OH⁸⁺ at a bond length of 0.15: a moment bootstrap for the energy, and which identities to add

An electron moves around two fixed nuclei on the z axis: A, of charge 8, at z = −0.075, and B, of charge 1, at z = 0.075. Its distances are a from A and b from B. E is the ground-state energy. In atomic units, without the constant Coulomb energy between A and B,
  H = −∇²/2 + V, with V = −8/a − 1/b.
A large variational calculation gives E ≈ −37.4987 (computed), and the continuum starts at 0. The task is to prove a lower bound without a basis set.

Use the prolate spheroidal coordinates λ = 20(a + b)/3 and μ = 20(a − b)/3, and let p = λ² − μ², so that λ ≥ 1, −1 ≤ μ ≤ 1 and V = 280μ/(3p) − 120λ/p. The lowest state is unique and has no nodes, so it is a function of λ and μ. With Δ = ∇²,
  |∇λ|² = 1600(λ² − 1)/(9p), |∇μ|² = 1600(1 − μ²)/(9p), ∇λ·∇μ = 0, Δλ = 3200λ/(9p), Δμ = −3200μ/(9p).

Let ψ be the lowest state, ⟨X⟩ the mean of X with weight |ψ|², and g = ∇ ln ψ. For any function f, ⟨f(H − E)⟩ = 0, which after integrating by parts reads
  ⟨f|g|²/2 + f(V − E) − Δf/4⟩ = 0.
For any vector field Y, integrating by parts gives
  ⟨Y·g + div Y/2⟩ = 0,
where div(h∇v) = ∇h·∇v + hΔv. Here Y and ∇f must stay bounded near the charges, have no jumps, and grow at most like a power, so that no boundary term is left. The bootstrap keeps a few of these identities, forgets that they come from a wave function, and allows any probability distribution of the configuration and of g that satisfies them. The bound is the lowest energy of any allowed distribution. An identity that this distribution already satisfies can't improve it alone. One that it violates may not either, if other distributions tie with it. To prove a bound, add the identities with multipliers, so that f and Y become sums. Completing the square in g gives
  ⟨f(V − E) − Δf/4 + div Y/2 − |Y|²/(2f)⟩ ≤ 0, provided that f ≥ 0.
So if the function in these brackets is nowhere negative with E₀ in place of E, then (E − E₀)⟨f⟩ ≥ 0, and E ≥ E₀. “Proved” means that this was verified rigorously for all configurations by Bernstein subdivision. Proved bounds are rounded down, and the gaps and their percentages come from the bounds and E as printed. Limits are for ε → 0⁺, and a vanishing probability can still add to a mean that is large there. The distributions are rounded, so they meet even the kept identities only to within about 3% of their terms.

Each round scans a list of 29 simple identities for single additions, taking each f with its matching Y. It also looks for groups, by adding all the identities up to some degree and, if they gain, dropping the least useful in turn. It sets aside additions that gain too little, are numerically doubtful, or would bring more than 6 new identities or 17 in all. Of the rest it keeps the one with the largest estimate of ln(old gap/new gap)/(n + 1), even if another has a better bound. Here n is the number of identities added, and the gap is to the computed E. Any other additions shown are picked afterwards, and only if their bounds are worse and don't nearly tie. The tests on the distributions also come afterwards, and play no part in the choice.

Start with (1) and (2):
  (1) f = 1: ⟨|g|²⟩/2 + 280⟨μ/p⟩/3 − 120⟨λ/p⟩ − E = 0.
  (2) Y = ∇λ: ⟨∇λ·g⟩ + 1600⟨λ/p⟩/9 = 0.
With f = 1 and Y = 1.2∇λ, E ≥ −128 is proved, which leaves a gap of 91 to the computed E.
The allowed distribution with the lowest energy is about this one (computed), which no wave function has:
  probability 1 at λ = 1/ε + 1, μ = 0 (far away, in the midplane), with g = −1.2∇λ
  probability 2.4ε at λ = 1, μ = ε − 1 (at A), with g = −1.2∇λ

Round 1. Some of the candidate identities, tested on this distribution with E = −128:
  (3) f = λ: ⟨λ|g|²⟩/2 − 800⟨λ/p⟩/9 − 120⟨λ²/p⟩ + 280⟨λμ/p⟩/3 − E⟨λ⟩ = 0.
    Here the left side tends to +∞.
  (4) Y = λ∇λ: ⟨λ∇λ·g⟩ + 800⟨λ²/p⟩/3 − 800⟨1/p⟩/9 = 0.
    Here the left side tends to −∞.
  (5) Y = ∇μ: ⟨∇μ·g⟩ − 1600⟨μ/p⟩/9 = 0.
    Here the left side is 0 + 213 ≈ 213.
Adding identities to those kept so far would give (computed):
  (3) and (4): E ≥ −97
  (5): E ≥ −40
Keep (5). With f = 1 and Y = 0.675∇λ + 0.525∇μ, E ≥ −40.5 is proved, which leaves a gap of 3.0.

Round 2. Some of the candidate identities:
  (6) Y = μ∇μ: ⟨μ∇μ·g⟩ + 800⟨1/p⟩/9 − 800⟨μ²/p⟩/3 = 0.
  (7) Y = λμ∇μ: ⟨λμ∇μ·g⟩ + 800⟨λ/p⟩/9 − 800⟨λμ²/p⟩/3 = 0.
  (8) Y = λ∇μ: ⟨λ∇μ·g⟩ − 1600⟨λμ/p⟩/9 = 0.
  (9) f = μ: ⟨μ|g|²⟩/2 + 800⟨μ/p⟩/9 − 120⟨λμ/p⟩ + 280⟨μ²/p⟩/3 − E⟨μ⟩ = 0.
  (10) Y = μ∇λ: ⟨μ∇λ·g⟩ + 1600⟨λμ/p⟩/9 = 0.
Adding identities to those kept so far would give (computed):
  (6): E ≥ −38.1
  (3) and (4): no gain (meaning under about 1% of what is left to gain)
  (7): E ≥ −38.4
  (8): no gain
  (9) and (10): E ≥ −38.2
Keep (6). With f = 1 and Y = 0.642∇λ + (0.53 − 0.047μ)∇μ, E ≥ −38.07 is proved, which leaves a gap of 0.57.
The allowed distribution with the lowest energy is about this one (computed), which no wave function has:
  probability 0.85 at λ = 2.04, μ = −0.58 (0.11 from A), with g = −0.642∇λ − 0.557∇μ
  probability 0.15 at λ = 2.06, μ = 1 (on the axis, 0.080 from B), with g = −0.642∇λ − 0.483∇μ

Round 3. Some of the candidate identities, tested on this distribution with E = −38.07:
  (10) as above.
    Here the left side is 29.4 − 29.8 ≈ −0.4.
  (7) as above.
    Here the left side is 17.3 + 48.8 − 66.1 ≈ 0.0.
  (11) Y = μ²∇μ: ⟨μ²∇μ·g⟩ + 1600⟨μ/p⟩/9 − 3200⟨μ³/p⟩/9 = 0.
    Here the left side is −4.9 − 14.7 − 1.0 ≈ −20.6.
Adding identities to those kept so far would give (computed):
  (10): no gain
  (7): no gain
  (11): E ≥ −37.84
Keep (11). With f = 1 and Y = 0.64∇λ + (0.536 − 0.046μ − 0.011μ²)∇μ, E ≥ −37.85 is proved, which leaves a gap of 0.35.
The allowed distribution with the lowest energy is about this one (computed), which no wave function has:
  probability 0.704 at λ = 2.05, μ = −0.26 (0.13 from A), with g = −0.64∇λ − 0.547∇μ
  probability 0.22 at λ = 2.05, μ = −1 (on the axis, 0.079 from A), with g = −0.64∇λ − 0.571∇μ
  probability 0.076 at λ = 2.05, μ = 1 (on the axis, 0.079 from B), with g = −0.64∇λ − 0.479∇μ

Round 4. Some of the candidate identities, tested on this distribution with E = −37.85:
  (8) as above.
    Here the left side is −31.6 + 32.5 ≈ 0.9.
  (9) as above.
    Here the left side is −11.5 − 7.9 + 22.0 + 9.7 − 12.4 ≈ −0.1.
  (10) as above.
    Here the left side is 32.5 − 32.5 ≈ 0.0.
  (12) f = λ²: ⟨λ²|g|²⟩/2 + 800⟨1/p⟩/9 − 800⟨λ²/p⟩/3 − 120⟨λ³/p⟩ + 280⟨λ²μ/p⟩/3 − E⟨λ²⟩ = 0.
    Here the left side is 146 + 23 − 294 − 272 − 35 + 159 ≈ −273.
  (4) as above.
    Here the left side is −196 + 294 − 23 ≈ 75.
  (3) as above.
    Here the left side is 71 − 48 − 132 − 17 + 78 ≈ −48.
Adding identities to those kept so far would give (computed):
  (8): no gain
  (9) and (10): no gain
  (4) and (12): E ≥ −37.62
  (3) and (4): no gain
Keep (4) and (12). Leaving one of them out would give, for example (computed):
  (12) alone: no gain
With f = 1 + 0.0008λ² and Y = (0.62843 + 0.0062λ)∇λ + (0.5373 − 0.0453μ − 0.011μ²)∇μ, E ≥ −37.622 is proved, which leaves a gap of 0.12.
The allowed distribution with the lowest energy is about this one (computed), which no wave function has:
  probability 0.49 at λ = 1.65, μ = −0.26 (0.10 from A), with g = −0.637∇λ − 0.547∇μ
  probability 0.31 at λ = 4.8, μ = −1 (on the axis, 0.29 from A), with g = −0.646∇λ − 0.561∇μ
  probability 0.16 at λ = 1.9, μ = −1 (on the axis, 0.068 from A), with g = −0.638∇λ − 0.57∇μ
  probability 0.04 at λ = 1.6, μ = 1 (on the axis, 0.045 from B), with g = −0.637∇λ − 0.48∇μ

Round 5. Some of the candidate identities, tested on this distribution with E = −37.622:
  (13) Y = λ²∇μ: ⟨λ²∇μ·g⟩ − 1600⟨λ²μ/p⟩/9 = 0.
    Here the left side is −46 + 109 ≈ 63.
  (14) Y = λ²∇λ: ⟨λ²∇λ·g⟩ + 3200⟨λ³/p⟩/9 − 1600⟨λ/p⟩/9 = 0.
    Here the left side is −1000 + 1030 − 90 ≈ −60.
  (3) as above.
    Here the left side is 95 − 47 − 134 − 21 + 100 ≈ −7.
  (15) f = μ³: ⟨μ³|g|²⟩/2 − 800⟨μ/p⟩/3 + 1600⟨μ³/p⟩/3 − 120⟨λμ³/p⟩ + 280⟨μ⁴/p⟩/3 − E⟨μ³⟩ = 0.
    Here the left side is −16.1 + 26.1 − 28.3 + 17.8 + 9.5 − 16.5 ≈ −7.5.
  (16) Y = μ³∇λ: ⟨μ³∇λ·g⟩ + 1600⟨λμ³/p⟩/9 = 0.
    Here the left side is 49.9 − 26.4 ≈ 23.5.
  (9) as above.
    Here the left side is −20.0 − 8.7 + 26.7 + 10.6 − 21.0 ≈ −12.4.
  (10) as above.
    Here the left side is 58.6 − 39.5 ≈ 19.1.
Adding identities to those kept so far would give (computed):
  (13): E ≥ −37.586
  (14): E ≥ −37.603
  (3): E ≥ −37.587
  (15) and (16): E ≥ −37.570
  (9) and (10): E ≥ −37.598
Keep (15) and (16). Leaving one of them out would give, for example (computed):
  (15) alone: E ≥ −37.608
  (16) alone: E ≥ −37.594
With f = 1 + 0.00113λ² + 0.0035μ³ and Y = (0.6264 + 0.0078λ + 0.0035μ³)∇λ + (0.5386 − 0.0437μ − 0.0061μ²)∇μ, E ≥ −37.573 is proved, which leaves a gap of 0.074.
The allowed distribution with the lowest energy is about this one (computed), which no wave function has:
  probability 0.338 at λ = 1.74, μ = −0.78 (0.072 from A), with g = −0.637∇λ − 0.568∇μ
  probability 0.28 at λ = 1.54, μ = 0.07 (0.11 from B), with g = −0.637∇λ − 0.534∇μ
  probability 0.27 at λ = 4.39, μ = −0.84 (0.27 from A), with g = −0.646∇λ − 0.56∇μ
  probability 0.095 at λ = 4.5, μ = 1 (on the axis, 0.26 from B), with g = −0.648∇λ − 0.476∇μ
  probability 0.017 at λ = 1.6, μ = 1 (on the axis, 0.045 from B), with g = −0.638∇λ − 0.486∇μ

Round 6. Some of the candidate identities, tested on this distribution with E = −37.573:
  (3) as above.
    Here the left side is 95 − 47 − 133 − 18 + 100 ≈ −3.
  (13) as above.
    Here the left side is −51.4 + 74.3 ≈ 22.9.
  (9) as above.
    Here the left side is −12.8 − 8.6 + 22.9 + 10.4 − 13.5 ≈ −1.6.
  (10) as above.
    Here the left side is 36.5 − 33.9 ≈ 2.6.
  (8) as above.
    Here the left side is −28.7 + 33.9 ≈ 5.2.
Adding identities to those kept so far would give (computed):
  (3): E ≥ −37.560
  (13): E ≥ −37.557
  (9) and (10): no gain
  (8): E ≥ −37.562
Keep (13). With f = 1 + 0.0013λ² + 0.0035μ³ and Y = (0.6252 + 0.0086λ + 0.002μ³)∇λ + (0.5362 − 0.0439μ + 0.0008λ² − 0.0066μ²)∇μ, E ≥ −37.56 is proved, which leaves a gap of 0.061.
One more round was tried, but did not end in a better proved bound.

With 10 identities, the gap is 0.068% of the first one, and 0.16% of the binding energy.